A two-dimensional donor with mass ratio 0.25: a lower bound from the local energy, built term by term

An electron moves in the xz plane at distance r from a charge 1 fixed at the origin, and at distance ρ from the z axis. Its mass is 0.25 along z and 1 across, so throughout, the z terms of ∇² and of products of gradients are divided by 0.25. E is the ground-state energy. In the crystal's effective atomic units
  H = −∇²/2 + V, with V = −1/r.
A large variational calculation gives E ≈ −0.95405 (computed), and the continuum starts at 0. The task is to prove a lower bound without a basis set.

The configurations are 0 ≤ ρ ≤ r. The lowest state is unique and has no nodes, so it is a function of r and ρ². With Δ = ∇², off the axis,
  |∇r|² = 4 − 3ρ²/r², |∇ρ|² = 1, ∇r·∇ρ = ρ/r, Δr = 1/r + 3ρ²/r³, Δρ = 0.

The local energy of φ = exp(−S) is
  W = Hφ/φ = V + ΔS/2 − |∇S|²/2.
For any state ψ of this form, integration by parts gives ⟨ψ|H − W|ψ⟩ = ∫|∇ψ − ψ∇φ/φ|²/2 ≥ 0, so E ≥ inf W (Barta's inequality). Here S must be finite inside the region. It may have cusps, but no kink across a line, which would add a delta function to W. W is concave in the coefficients of S, so optimizing them is a convex problem with one constraint for each configuration, and only a few constraints are active. Adding a multiple of f to S changes W at the rate Δf/2 − ∇S·∇f. It can raise the best bound by at most its coefficient times the sum of these rates, weighted by the active constraints' Lagrange multipliers. Limits are for ε → 0⁺. Where W diverges, the constraint is that its leading coefficient is not negative, and the rates are those of that coefficient. The rates use the printed coefficients. Multipliers and optimized values are only computed. The multipliers add up to 1, apart from those where W diverges, and negligible ones are left out. “Proved” means that W ≥ the bound, with its denominators cleared, was verified rigorously for all configurations by Bernstein subdivision. Proved bounds are rounded down, and the gaps and their percentages come from the bounds and E as printed.

Start with S = αr, for which
  W = (α − 2)/(2r) + 3αρ²/(2r³) − 2α² + 3α²ρ²/(2r²).
With α = 2, E ≥ −8 is proved, which leaves a gap of 7.0 to the computed E.
At the optimum, the active constraints are:
  (1) r = 1, ρ = 0 (along the axis): W = −2α² + α/2 − 1, multiplier 1
  (2) r = ε, ρ = 0 (at the origin, along the axis): εW → α/2 − 1, multiplier 15
Constraint (1) lies on ρ = 0, where
  W = (α − 2)/(2r) − 2α².

Each new term comes from a scan of simple ones, with constants sized from the variational wave function. Every candidate in turn is added, with all the coefficients roughly optimized, and one is picked by how much of the gap it closes, with a penalty for a long Δf. The other candidates shown are sampled afterwards, favouring those that gain, but leaving out any that beat it or nearly tie. Pairs of the candidates shown are tried too, though some may be skipped. A pair is kept only if it looks clearly better than those tried that include the term picked and have no tiny coefficient. The search also tries dropping a term that it added earlier, or changing any constant in it. These tries are reported only when they are adopted.

Round 1. About 45 candidates are tried for a term βf, including these:
  f = ρ⁴/r², Δf = 12ρ²/r² + 6ρ⁴/r⁴ − 24ρ⁶/r⁶. It makes ε²W → −2β² at r = 1/ε, ρ = 1/ε, so β = 0.
  f = ρ²/(0.2 + ρ²), Δf = −10(15ρ² − 1)/(1 + 5ρ²)³.
  f = ρ²/(1 + ρ²), Δf = −2(3ρ² − 1)/(1 + ρ²)³.
  f = ρ²/r, Δf = 2/r + 3ρ²/r³ − 9ρ⁴/r⁵.
With all the coefficients optimized again:
  f | rates at (1), (2) | weighted sum | best β | bound
  ρ²/(0.2 + ρ²) | 5, 0 | 5 | no gain (meaning under about 1% of what is left to gain)
  ρ²/(1 + ρ²) | 1, 0 | 1 | no gain
  ρ²/r | 1, 1 | 16 | 0.50 | −2.0
Keep ρ²/r, so that S = αr + βρ²/r.
With β = 0.5 and α = 1, E ≥ −2 is proved, which leaves a gap of 1.0.
At the optimum, the active constraints are:
  (1) r = 1, ρ = 0 (along the axis): W = −2α² + α/2 + β − 1, multiplier 1
  (2) r = ε, ρ = 0 (at the origin, along the axis): εW → α/2 + β − 1, multiplier 1.7
  (3) r = ε, ρ = ε (at the origin, perpendicular to the axis): εW → 2α − 2β − 1, multiplier 1.3

Round 2. About 45 candidates are tried for a term γf, including these:
  f = ln(0.3 + r), Δf = 1/(r(0.3 + r)) + 3ρ²/(r³(0.3 + r)) − 4/(0.3 + r)² + 3ρ²/(r²(0.3 + r)²).
  f = ρ², Δf = 2. It makes ε²W → −2γ² at r = 1/ε, ρ = 1/ε, so γ = 0.
  f = ρ²/(0.3 + r), Δf = 2/(0.3 + r) − 5ρ²/(r(0.3 + r)²) − 3ρ⁴/(r³(0.3 + r)²) − 6ρ⁴/(r²(0.3 + r)³) + 8ρ²/(0.3 + r)³.
  f = ρ⁴/(r³(1 + r)), Δf = 12ρ²/(r³(1 + r)) + 21ρ⁴/(r⁵(1 + r)) − 45ρ⁶/(r⁷(1 + r)) + 15ρ⁴/(r⁴(1 + r)²) − 21ρ⁶/(r⁶(1 + r)²) + 8ρ⁴/(r³(1 + r)³) − 6ρ⁶/(r⁵(1 + r)³).
With all the coefficients optimized again:
  f | rates at (1), (2), (3) | weighted sum | best γ | bound
  ln(0.3 + r) | −3.9, 1.7, 6.7 | 7.7 | 0.026 | −1.99
  ρ²/(0.3 + r) | 0.77, 0, 0 | 0.77 | no gain
  ρ⁴/(r³(1 + r)) | 0, 0, −6 | −7.8 | −0.10 | −1.36
Keep ρ⁴/(r³(1 + r)), so that S = αr + βρ²/r + γρ⁴/(r³(1 + r)).
With γ = −0.1, β = 0.59 and α = 0.825, E ≥ −1.37 is proved, which leaves a gap of 0.42.
At the optimum, the active constraints are:
  (1) r = 1/ε, ρ = 0 (far away, along the axis): W → −2α², multiplier 1
  (2) r = 1.118ε, ρ = ε (at the origin, at 63° to the axis): the coefficient of 1/ε in W, multiplier 1.8
  (3) r = ε, ρ = 0 (at the origin, along the axis): εW → α/2 + β − 1, multiplier 1.1

Round 3. About 40 candidates are tried for a term δf, including these:
  f = ln(2 + r² − ρ²), Δf = 8(2 − r² + ρ²)/(2 + r² − ρ²)².
  f = r²/(0.3 + r), Δf = 10/(0.3 + r) − 17r/(0.3 + r)² + 9ρ²/(r(0.3 + r)²) + 8r²/(0.3 + r)³ − 6ρ²/(0.3 + r)³.
  f = ρ²/(1 + ρ²).
  f = ln(0.3 + r).
  f = ρ⁶/r⁵, Δf = 30ρ⁴/r⁵ + 55ρ⁶/r⁷ − 105ρ⁸/r⁹.
  f = ρ²/(0.3 + r)², Δf = 2/(0.3 + r)² − 10ρ²/(r(0.3 + r)³) − 6ρ⁴/(r³(0.3 + r)³) − 18ρ⁴/(r²(0.3 + r)⁴) + 24ρ²/(0.3 + r)⁴.
With all the coefficients optimized again:
  f | rates at (1), (2), (3) | weighted sum | best δ | bound
  ln(2 + r² − ρ²) | 0, 0, 0 | 0 | no gain
  r²/(0.3 + r) | −3.3, 0, 0 | −3.3 | −0.077 | −1.27
  ρ²/(1 + ρ²) | 1, 0, 0 | 1 | no gain
  ln(0.3 + r) | 0, 5.1, 1.7 | 11 | 0.024 | −1.26
  ρ⁶/r⁵ | 0, 1.9, 0 | 3.4 | 0.027 | −1.27
  ρ²/(0.3 + r)² | 0, 0, 0 | 0 | no gain
Keep ln(0.3 + r), so that S = αr + βρ²/r + γρ⁴/(r³(1 + r)) + δ ln(0.3 + r).
With δ = 0.02, γ = −0.13, β = 0.66 and α = 0.79, E ≥ −1.28 is proved, which leaves a gap of 0.33.

So far, S = 0.79r + 0.66ρ²/r − 0.13ρ⁴/(r³(1 + r)) + 0.02 ln(0.3 + r)
gives E ≥ −1.28. The gap is 4.6% of the first one, and 34% of the binding energy. Optimized, all the terms give −1.26, and leaving out one that was added earlier would give:
  without ρ²/r: −8.0
  without ρ⁴/(r³(1 + r)): −1.99

The search went further. Those steps are left out, as each gained little or was not proved, but they did lead to a better bound. The best one proved is E ≥ −1.18, which leaves a gap of 0.23, and comes from
  S = 0.73r + 0.61ρ²/r − 0.16ρ⁴/(r³(1 + r)) + 0.037 ln(0.3 + r) + 0.05ρ²/(0.2 + ρ²) + 0.03r²/(0.5 + r²) + 0.01ρ⁶/r⁵.